The one-dimensional exponential model of He₂

Four electrons on a continuous line repel by w(r) = exp(−r/3), in atomic units. Fixed nuclei of charges 2 and 2 at x = −2.5 and 2.5 attract each with v(x) = −2 exp(−|x + 2.5|/3) − 2 exp(−|x − 2.5|/3). E is the lowest singlet, and E′ the second singlet. Nuclear repulsion is not included.

Bounds, including those on v, orbital energies and Onsager's cost, are rounded outwards (lower ones down, upper ones up). Gaps and the percentage recovered come from the printed numbers.

Cutting the line at ±18 with Neumann conditions can only lower E, and v ≥ −0.014 outside. With one, two, three or four electrons out there, their repulsion dropped and the rest bounded as below, the energy is at least −4.464 − 0.014 = −4.478, −3.499 − 2 × 0.014 = −3.527, −1.911 − 3 × 0.014 = −1.953 or −4 × 0.014 = −0.056. So a lower bound for |x| < 18 holds on the whole line, up to −4.478.

At the nuclei, v(2.5) = −2 exp(−5/3) − 2 = −2.378. Inside the cuts, orbitals 1 to 6 have energies of at least −1.911, −1.832, −1.410, −1.090, −0.828, −0.591. Dropping w gives E ≥ −2 × 1.911 − 2 × 1.832 = −7.486.

Onsager: w is positive definite, so the four electrons with countercharges 1.6 and 1.6 at −2.5 and 2.5 have energy ≥ 0, self-terms included. In place of their repulsion, v becomes −0.4 exp(−|x + 2.5|/3) − 0.4 exp(−|x − 2.5|/3), at a cost of ½(4 + 1.6² + 1.6²)w(0) + 2.56w(5) ≤ 5.044. The new levels inside the cuts give E ≥ −2 × 0.351 − 2 × 0.257 − 5.044 = −6.260, recovering 52% of w's effect (about 2.36).

A preliminary trial state gives E ≤ −5.12. Bazley's inequality w ≥ P[P(w + c)⁻¹P]⁻¹P − c holds for any projection P and shift c > 0. If P keeps the orbital products with energy under the cutoff −5.12 + 6c, all others stay at or above −5.12, and a finite matrix gives the bound. Projected singly, the pairs in the orbitals (1,1,2,2), even or odd under exchange, would trade means for harmonic means:
pair | number | ⟨w⟩ | 1/⟨1/(w + 0.02)⟩ − 0.02
(1,1) even | 1 | 0.515 | 0.378
(1,2) odd | 3 | 0.492 − 0.220 ≈ 0.272 | 0.228
(1,2) even | 1 | 0.492 + 0.220 ≈ 0.712 | 0.652
(2,2) even | 1 | 0.489 | 0.313
First order is about −7.486 + 0.515 + 3 × 0.272 + 0.712 + 0.489 ≈ −4.954. The cutoff −5 keeps 124 singlets and gives −5.135. The best trial state's main configurations in the first eight orbitals have these uncertified weights.
orbitals | energy | in that matrix's lowest state | in the best trial state
(1,1,2,2) | −2 × 1.911 − 2 × 1.832 = −7.486 | 0.7727 | 0.7704
(1,2,2,3) | −1.911 − 2 × 1.832 − 1.410 = −6.985 | 0.1141 | 0.1106
(1,1,2,4) | −2 × 1.911 − 1.832 − 1.090 = −6.744 | 0.0721 | 0.0729
(1,2,2,5) | −1.911 − 2 × 1.832 − 0.828 = −6.403 | 0.0235 | 0.0251
(1,1,2,6) | −2 × 1.911 − 1.832 − 0.591 = −6.245 | 0.0062 | 0.0071
(1,2,3,4) | −1.911 − 1.832 − 1.410 − 1.090 = −6.243 | 0.0037 | 0.0036
(1,2,4,5) | −1.911 − 1.832 − 1.090 − 0.828 = −5.661 | 0.0016 | 0.0019
all others | – | 0.0061 | 0.0084

Rayleigh–Ritz with walls at ±18 gives upper bounds, and gaps are relative to w's effect, 2.36.
c | cutoff | Neumann states | lower | upper | gap | time
0.02 | −5 | 124 | −5.135 | −5.123 | 0.51% | 0.13 s
0.15 | −4.22 | 379 | −5.1297 | −5.1245 | 0.22% | 0.28 s
0.3 | −3.32 | 1178 | −5.1277 | −5.1250 | 0.11% | 1.5 s
So −5.1277 ≤ E ≤ −5.1250. The trial state has ⟨Σw⟩ ≈ 2.19 and largest natural occupations 1.980, 1.980, 0.022, 0.015, with 2.00 and 2.00 electrons nearest to x = −2.5 and 2.5.

The same method encloses the other state.
state | bound without w (inside the cuts) | main orbitals and weight | lower | upper | minus E
second singlet | −7.064 | (1,1,2,3), 42% | −4.6846 | −4.6819 | [0.4404, 0.4458]

Moving the two nuclei gives:
distance | nuclear repulsion | that plus E | E′ − E
4 | 4w(4) = 1.0544 | [−4.3593, −4.3555] | [0.4282, 0.4356]
4.5 | 4w(4.5) = 0.8925 | [−4.3688, −4.3648] | [0.4349, 0.4423]
5 | 4w(5) = 0.755502 | [−4.3722, −4.3694] | [0.4404, 0.4458]
5.5 | 4w(5.5) = 0.6395 | [−4.3755, −4.3712] | [0.4421, 0.4513]
6.5 | 4w(6.5) = 0.4582 | [−4.3771, −4.3724] | [0.4480, 0.4579]